Two-orbital bosons with pair exchange on the body-centred cubic lattice at filling 2

Each site of the infinite body-centred cubic lattice holds any number of bosons a and b, with n = n_a + n_b. A site has 8 neighbours.
H = −Σ_⟨ij⟩ K_ij + Σ u_i, with K_ij = a_i†a_j + b_i†b_j + h.c. and u = 75n(n − 1) − 25(a†² + b†²)(a² + b²).
Bound e, the lowest energy per site at mean density ⟨n⟩ = 2.

Bounds and percentage ranges are rounded outwards (lower ends down, upper ends up). Gaps and other percentages come from the printed numbers.

Anderson's bound writes H as a sum of overlapping cluster Hamiltonians h, each at least its lowest level. A chemical potential handles the density: replacing u by v = u − 60n shifts e by −120. Each h conserves N = Σ n, so small N can be diagonalized (levels at or near the minimum are rounded down, to certified floors). For the tail of large N, h is bounded by a sum of one-site floors, since ±K_ij ≤ n_i + n_j, and (a†² + b†²)(a² + b²) ≤ n² gives u ≥ −75n + 50n².
A bond has h = −K₁₂ + (1/8)(v₁ + v₂). For N = 0…4 the lowest levels are 0, −8.5, −15.585, −17.484, −17.9225. For whole n the floor is 6.25n² − 17.875n ≥ 10n − 30.75 on each end, so h ≥ 10N − 61.5, which is at least −11.5 from N = 5 on. So e ≥ 120 + 4 × (−17.9225) ≥ 48.310.

Trial states bound e from above. The best Gutzwiller product of one-site states that was found has n = 2. On-site energy 50 and hopping 0 give, allowing 0.001 for rounding errors, e ≤ 50.001. Products of clusters of 2 sites, holding 1/8 of the bonds, give 49.974. Those of 3 sites, holding 1/6 of the bonds, give 49.965. A pair gas starts from n = 2 everywhere, each site in its lowest state, with energy 50. Exciting a bond to the normalized first-order correction to its two sites costs Δ = 150, with matrix element τ = 2√2. Let ψ be the square root of a distribution that excites disjoint bonds with weight y² each, y = 0.019. As ψ ≥ 0 and no off-diagonal element of H is positive, other hops can be dropped, and a bond that is excited with probability w adds at most w(Δ − 2τ/y). The monomer–dimer recursion gives w ≥ 0.0003590. With 4 bonds per site that adds at most −0.212, so e ≤ 49.788.

In the table, a cluster's bonds first have equal weights within a class, each with its share of its ends. Then each u, n and bond gets its own weight. The chemical potential is optimized for every entry. Sectors up to the listed N are certified one by one, on symmetric states, which hold the lowest level by Perron–Frobenius. Gaps from the reweighted bounds to 49.788 are relative to T = 0.428, the size of the retained hopping energy in the pair gas.
clusters | sites | N ≤ | states in the largest sector | e ≥ (equal) | e ≥ (reweighted) | gap | seconds
bonds | 2 | 18 | 670 | 48.310 | 48.310 | 345% | 0.2
pairs of adjacent bonds | 3 | 9 | 1036 | 48.859 | 49.079 | 166% | 0.4
4-rings | 4, 4 | 12 | 6856 | 49.140 | 49.140 | 151% | 2

For the 4-rings, leaving the weights of n, of u or of the bonds unoptimized gives 49.140, 49.140 or 49.140. With all weights free, also making equivalent sites agree on every P(n) up to n = 5 adds nothing visible. Thus 49.140 ≤ e ≤ 49.788, and the Gutzwiller bound is too high by 49% to 202% of T.

With the hopping scaled by s, using reweighted pairs of adjacent bonds (the Gutzwiller bound stays at 50.001):
s | e ≥
1/4 | 49.945
1/2 | 49.778
3/4 | 49.491
5/4 | 48.536
3/2 | 47.857
2 | 46.077
As e is concave in s, the true hopping energy at s = 1 is at least (46.077 − 49.788)/1 = −3.711 and at most (49.788 − 49.945)/0.75 < −0.209.